Four protons and five neutrons in the 0d5/2 shell with J = 0 and J = 5 pairing: bounds on the lowest I = 5/2, T = 1/2 level

Four protons and five neutrons occupy one j = 5/2 orbit, a finite basis of 12 states, as in the simplest model of ²⁵Mg on a ¹⁶O core. In MeV,
H = −n₀ − 0.5 n₅,
where n_J counts the pairs of angular momentum J = 0, …, 5 (isospin 1 for even J, 0 for odd). Bound E, the lowest of the two levels with total spin I = 5/2 and isospin T = 1/2.

Bounds are rounded outwards (lower ones down, upper ones up). Gaps and percentages come from the printed numbers.

⟨H⟩ depends only on the mean n_J ≥ 0, so minimizing it under any conditions that every state obeys bounds E from below. There are 9·8/2 = 36 pairs, so E ≥ 36·(−1) = −36. Written as a sum over pairs, T² fixes Y = n₀ + n₂ + n₄ at T(T + 1)/2 + 3·9·7/8 = 24. Likewise I² fixes X = 2 n₁ + 6 n₂ + 12 n₃ + 20 n₄ + 30 n₅ at I(I + 1) + 9·7·j(j + 1) = 35/4 + 2205/4 = 560. These sum rules give −20.000, at n₀ = 14, n₄ = 10 and n₅ = 12.

The square of the rank-k multipole operator (k = 2, …, 5) can't be negative. Recoupled into pairs, it is G_k = 9 + 2 Σ R_k(J) n_J ≥ 0, with R_k(J) = −6(−1)^J{5/2 5/2 J; 5/2 5/2 k} (a 6j symbol). The isovector one (k ≥ 1) is G′_k = 27 + 2 (Σ_(J even) − 3 Σ_(J odd)) R_k(J) n_J ≥ 0. The three holes form pairs too. In a channel of w = 2J + 1 (singlet) or 3(2J + 1) (triplet) states, reordering the operators counts h_J = n_J + w(1 − 2·9/12) ≥ 0 of them, so n₀ ≥ 3/2, n₁ ≥ 3/2, n₂ ≥ 15/2, n₃ ≥ 7/2, n₄ ≥ 27/2 and n₅ ≥ 11/2. The SO(5) quasi-spin Casimir gives n₀ = [(9 − v)(9 − v)/4 + t(t + 1) − 3/4]/6 at seniority v and reduced isospin t. State counting allows (v, t) = (1, 1/2) and (3, 1/2), with n₀ = 8/3 and 3/2, so n₀ ≤ 8/3.

Of these 16 inequalities the minimum violates ten. Each step imposes the violated one that raises the bound most. Only the closest runners-up are named.
1. Imposing n₀ ≤ 8/3 gives E ≥ −8.667, at n₀ = 8/3, n₂ = 340/21, n₄ = 36/7 and n₅ = 12. In its place, G₅ (which was −19) would give −11.124, G′₁ (which was −50) would give −12.642 and G₃ (which was −25) would give −12.947.
2. Imposing n₄ ≥ 27/2 gives E ≥ −6.578, at n₀ = 8/3, n₁ = 117/28, n₂ = 47/6, n₄ = 27/2 and n₅ = 219/28. In its place, G′₁ (which was −50) would give −6.731, n₃ ≥ 7/2 would give −6.917 and G₅ (which was −8.1) would give −7.200.
3. Imposing n₃ ≥ 7/2 gives E ≥ −5.953, at n₀ = 8/3, n₁ = 27/14, n₂ = 47/6, n₃ = 7/2, n₄ = 27/2 and n₅ = 46/7. In its place, G₃ (which was −2.8) would give −6.108.
Now all 16 hold. The linear program's multipliers give a certificate, in which no term after the first is negative in this sector. Using Σ n_J = 36,
H = −125/21 + (31/28) (8/3 − n₀) + (1/4) h₄ + (5/28) h₃ + (1/14) (Y − 24) − (1/56) (X − 560) ≥ −125/21.
Leaving out one group at a time, the linear program falls to −6.374 without the hole pairs and to −6.322 without seniority, and can spare the G′_k, the even-rank G_k or the odd-rank G_k.

Trial states in this sector bound E from above. The one of seniority 1, with n_J ≈ 2.67, 1.71, 7.62, 4.00, 13.71, 6.29, gives E ≤ −5.809. One of greatest G₂, with n_J ≈ 2.48, 1.93, 8.00, 3.57, 13.52, 6.50, gives E ≤ −5.733. The best I = 5/2, T = 1/2 vector in 9 determinants (8 ms), with n_J ≈ 2.64, 1.79, 7.73, 3.82, 13.63, 6.39, gives E ≤ −5.838. The best vector's excess of 0.115 MeV over −5.953 comes from the certificate's terms (multiplier times value in the unrounded state), led by (5/28)·0.320 for h₃ (50%), (1/4)·0.127 for h₄ (28%) and (31/28)·0.0224 for (8/3 − n₀) (22%).

For O of the form a†a†a† (T1) or a†a†a (T2), the three-body terms of O†O + OO† ≥ 0 cancel, which leaves 25 matrix conditions on the n_J, of size ≤ 6. Step 3 satisfies them all, so they gain nothing.
conditions | E ≥ | gap | time
sum rules | −20.000 | 1293% | <1 ms
linear program | −5.953 | 11% | 1 ms
+ T1 | −5.953 | 11% | 10 ms
+ T2 | −5.953 | 11% | 30 ms
Gaps to the upper bound are shares of the 1.095 MeV of binding below −4.743, the mean energy of all T = 1/2 states. So −5.953 ≤ E ≤ −5.838 MeV.

For 9 nucleons and I = 5/2, each isospin has its own value of Y, and so its own two lower bounds and upper bound:
T | levels | linear program | + T1, T2 | E ≤
1/2 | 2 | −5.96 | −5.96 | −5.83
3/2 | 1 | −4.92 | −4.92 | −4.91
This proves that T = 1/2 lies lowest, by at least 0.91 MeV.